Jaynes–Cummings–Hubbard model on the simple cubic lattice at filling 1/2

Each site of the infinite simple cubic lattice holds any number of photons a, and one two-level atom with lowering operator σ, so that n = a†a + σ†σ counts excitations. A site has 6 neighbours.
H = −Σ_⟨ij⟩ K_ij + Σ u_i, with K_ij = a_i†a_j + h.c. and u = −16σ†σ − 16(a†σ + σ†a).
Bound e, the lowest energy per site at mean density ⟨n⟩ = 1/2.

Bounds and percentage ranges are rounded outwards (lower ends down, upper ends up), and the tail's coefficients down. Gaps and other percentages come from the printed numbers.

Anderson's bound writes H as a sum of overlapping cluster Hamiltonians h, each at least its lowest level. A chemical potential handles the density: replacing u by v = u + 26n shifts e by 13. Each h conserves N = Σ n, so small N can be diagonalized (levels at or near the minimum are rounded down, to certified floors). For the tail of large N, h is bounded by a sum of one-site floors, since ±K_ij ≤ n_i + n_j, and a tangent to the lower polariton, −8 − √(64 + 256n), gives u ≥ −3025/156 − (256/39)n.
A bond has h = −K₁₂ + (1/6)(v₁ + v₂). On |σ, σ⟩, |a, σ⟩, |a, a⟩, |aσ, 0⟩, |a², 0⟩ (symmetrized) it is [10/3, −(8/3)√2, 0, 0, 0; −(8/3)√2, 6, −(8/3)√2, −1, 0; 0, −(8/3)√2, 26/3, 0, −2; 0, −1, 0, 6, −(8/3)√2; 0, 0, −2, −(8/3)√2, 26/3]. For N = 0…2 the lowest levels are 0, −0.2939, −0.176. For whole n the floor is (262/117)n − 3.2319 ≥ 2.2n − 3.2319 on each end, so h ≥ 2.2N − 6.4638, which is at least 0.1362 from N = 3 on. So e ≥ −13 + 3 × (−0.2939) ≥ −13.882.

For the star of bonds around a site, let h be 0.49u + 12.9n at the centre, plus the mean of 0.51u + 13.4n − 3K over its 6 neighbours. For N = 0…6 the lowest levels are 0, −0.277, −0.388, −0.4362, −0.433, −0.379, −0.258, and none is below 0.025 from there to N = 17. For whole n the floor is 6.6835n − 9.5017 ≥ 1.1n − 9.5017 on the centre and (382/325)n − 1.6483 ≥ 1.1n − 1.6483 on each of 6 tips, so h ≥ 1.1N − 19.3915, which is at least 0.4085 from N = 18 on. The stars add up to H with u replaced by u + 26.3n, so e ≥ −13.15 − 0.4362 ≥ −13.587.

Trial states bound e from above. The best Gutzwiller product of one-site states that was found has probabilities P(0), P(1), … ≈ 0.506, 0.488, 0.006, <0.001, … with |⟨a⟩| = 0.34 and |⟨σ⟩| = 0.43. From its unrounded amplitudes, on-site energy −12.778 and hopping −0.714 give e ≤ −13.492. Products of clusters of 2 sites, holding 1/6 of the bonds, give −13.496. Those of 4 sites, holding 1/3 of the bonds, give −13.500.

In the table, a cluster's bonds first have equal weights within a class, each with its share of its ends. Then each u, n and bond gets its own weight. The chemical potential is optimized for every entry. Sectors up to the listed N are certified one by one, on symmetric states, which hold the lowest level by Perron–Frobenius. Gaps from the reweighted bounds to −13.500 are relative to T = 0.721, the size of the hopping energy in the cluster product.
clusters | sites | N ≤ | states in the largest sector | e ≥ (equal) | e ≥ (reweighted) | gap | seconds
bonds | 2 | 18 | 37 | −13.882 | −13.882 | 53% | 0.1
pairs of adjacent bonds | 3 | 5 | 56 | −13.683 | −13.683 | 25% | 0.3
4-rings | 4 | 6 | 99 | −13.675 | −13.675 | 24% | 0.2
two 4-rings on one bond | 6, 6 | 13 | 52832 | −13.625 | −13.617 | 16% | 35
stars | 7 | 21 | 56246 | −13.586 | −13.585 | 12% | 18

Once averaged over the lattice's symmetries, a state has the same ⟨n⟩, ⟨u⟩ and ⟨K⟩ throughout each class, and reweighting exploits that. The optimum of the equally weighted stars has these uncertified averages:
part | averages | its best share of the class's u or K
α: 1 site of degree 6 | ⟨n⟩ = 0.53, ⟨u⟩ = −13.44 | 0.49
β: 6 sites of degree 1 | ⟨n⟩ = 0.47, ⟨u⟩ = −12.11 | 0.51
6 bonds α–β | ⟨K⟩ = 0.27 | 1.00
After reweighting, ⟨u⟩ = −12.77 on sites and ⟨K⟩ = 0.27 on bonds. Leaving the weights of n or of u unoptimized gives −13.585 or −13.585. With all weights free, also making equivalent sites agree on every P(n) up to n = 4 adds nothing visible. At the reweighted optimum (−13.585) the 7-site cluster has N = 3 and 4 with weights 0.50 and 0.50, and P(n) ≈ 0.506, 0.489, 0.005, <0.001, … on a site of degree 6, against 0.506, 0.488, 0.006, <0.001, … in the cluster product. Thus −13.585 ≤ e ≤ −13.500, and the Gutzwiller bound is too high by 1.1% to 13% of T.

With the hopping scaled by s, using reweighted 4-rings:
s | e ≥ | Gutzwiller e ≤
1/4 | −13.100 | −13.054
1/2 | −13.272 | −13.181
3/4 | −13.464 | −13.325
5/4 | −13.908 | −13.683
3/2 | −14.163 | −13.903
2 | −14.742 | −14.435
As e is concave in s, the true hopping energy at s = 1 is at least (−14.742 + 13.5)/1 = −1.242 and at most (−13.5 + 13.1)/0.75 < −0.533.